A particle in a polyomino of 13 squares with one partition

· A B C D E
F G H I J K
L M · · · ·

A to M are unit squares. A wall of zero thickness stands between B and C. Bound the lowest eigenvalue λ of the continuum −∇² in the lettered region, with ψ = 0 on its walls. How much does λ rise when one square is removed?

Bounds, including those on each rise, are rounded outwards (lower ones down, upper ones up). Gaps and rises come from the printed bounds.

Enlarging the region lowers λ, so the enclosing 6×3 box gives λ ≥ π²(1/36 + 1/9) ≥ 1.370. Rounding it into a disc of the same area 13 also lowers it (Faber–Krahn), so λ ≥ 2.4048²π/13 ≥ 1.397. Along a wall-to-wall chord of length ℓ, the kinetic energy is at least π²/ℓ² per unit probability. Summed over the axis-parallel chords through a point, 1/ℓ² is 1/36 + 1/9 = 5/36 in G; 1/36 + 1/4 = 5/18 in F, H, I, J and K; 1/9 + 1/4 = 13/36 in A, C, D, E and M; 1/4 + 1/4 = 1/2 in B and L. So λ ≥ 5π²/36 ≥ 1.370.

The inscribed 3×2 rectangle CDEIJK gives λ ≤ 13π²/36 ≤ 3.565. A better trial state mixes the normalized ground states of four rectangles, each extended by zero: u₁ on CDEIJK (3×2, level 3.565), u₂ on ABGH (2×2, level 4.935), u₃ on FGLM (2×2, level 4.935) and u₄ on FGHIJK (6×1, level 10.15). Where they overlap, (∫uᵢuⱼ, ∫∇uᵢ·∇uⱼ) is (0.360, 0.988) for u₁u₄; (0.101, −0.500) for u₂u₃; (0.372, 1.03) for u₂u₄; (0.214, 0.590) for u₃u₄. These are rounded to the safe side, and ψ = 50u₁ + u₂ + u₃ + 2u₄ has ∫ψ² ≥ 2580.546 and ∫|∇ψ|² ≤ 9166.05, so λ ≤ 3.552.

Hersch's method gives each shared edge its own number p, and adds p∫ψ² over that edge to the energy on one side and −p∫ψ² on the other, which changes nothing in total. Each square then separates into intervals with these Robin coefficients at their ends (∞ at walls), and λ is at least the lowest square's level. The table gives each interval's two coefficients and its ground state, with rounded constants and coordinates measured within the square, and adds up the exact levels, each rounded down.

square | x ends: ground state | y ends: ground state | level ≥
A | (∞, 0): sin(πx/2) | (−0.8, ∞): sin(0.759(1−y)) | 2.46 + 0.57 = 3.03
B | (0, ∞): cos(πx/2) | (−0.8, ∞): sin(0.759(1−y)) | 2.46 + 0.57 = 3.03
C | (∞, 0.1): sin(1.63x) | (−0.8, ∞): sin(0.759(1−y)) | 2.66 + 0.57 = 3.23
D | (−0.1, 0.7): cos(0.663x + 0.15) | (0.1, ∞): sin(1.63(1−y)) | 0.43 + 2.66 = 3.09
E | (−0.7, ∞): sin(0.921(1−x)) | (0, ∞): cos(πy/2) | 0.84 + 2.46 = 3.30
F | (∞, −1): x | (0.4, ∞): sin(1.79(1−y)) | 3.20
G | (1, 0.8): cos(1.25x − 0.68) | (1, 0.8): cos(1.25y − 0.68) | 1.55 + 1.55 = 3.10
H | (−0.8, 0.5): cosh(0.880(1−x) + 0.65) | (∞, 0.8): sin(1.96y) | −0.78 + 3.83 = 3.05
I | (−0.5, −0.2): cosh(0.878(1−x) − 0.23) | (∞, 0.8): sin(1.96y) | −0.78 + 3.83 = 3.05
J | (0.2, 0.7): cos(0.889x − 0.22) | (∞, −0.1): sin(1.50y) | 0.78 + 2.26 = 3.04
K | (−0.7, ∞): sin(0.921(1−x)) | (∞, 0): sin(πy/2) | 0.84 + 2.46 = 3.30
L | (∞, −0.4): sin(1.26x) | (∞, −0.4): sin(1.26y) | 1.59 + 1.59 = 3.18
M | (0.4, ∞): sin(1.79(1−x)) | (∞, −1): y | 3.20

Hence λ ≥ 3.03, set by A and B. Subdividing tightens this. Each row below uses the optimal p on its grid for the lower bound, and Rayleigh–Ritz with piecewise biquadratic functions for the upper one. Graded parts grow as 1:3:5:… from both ends.

parts per side | numbers p | functions | lower | upper | gap/upper | time
1 | 16 | 33 | 3.11 | 3.51 | 11% | 9 ms
2 equal | 84 | 169 | 3.29 | 3.47 | 5.2% | 20 ms
4 equal | 376 | 753 | 3.380 | 3.456 | 2.2% | 50 ms
8 equal | 1584 | 3169 | 3.417 | 3.451 | 0.99% | 0.2 s
8 graded | 1584 | 3169 | 3.431 | 3.447 | 0.46% | 0.2 s
16 graded | 6496 | 12993 | 3.4411 | 3.4456 | 0.13% | 0.9 s

The certificate's 3.03 closes 80% of the gap between Faber–Krahn's 1.397 and the upper bound 3.4456.

Removing a square can only raise λ. The same method encloses the new level, here for seven of the squares, favouring the well-occupied ones, beside the (uncertified) probability that each held before. Rises are measured from [3.4411, 3.4456].

removed | probability | lower | upper | rise
B | 2.1% | 3.496 | 3.498 | 1.4% to 1.7%
C | 9.1% | 3.620 | 3.635 | 5.0% to 5.7%
D | 23% | 3.602 | 3.619 | 4.5% to 5.2%
E | 6.8% | 3.588 | 3.605 | 4.1% to 4.8%
H, which cuts off ABFGLM | 4.4% | 3.564 | 3.565 | 3.4% to 3.7%
I, which cuts off CDEJK | 12% | 3.694 | 3.708 | 7.2% to 7.8%
J | 24% | 3.604 | 3.621 | 4.5% to 5.3%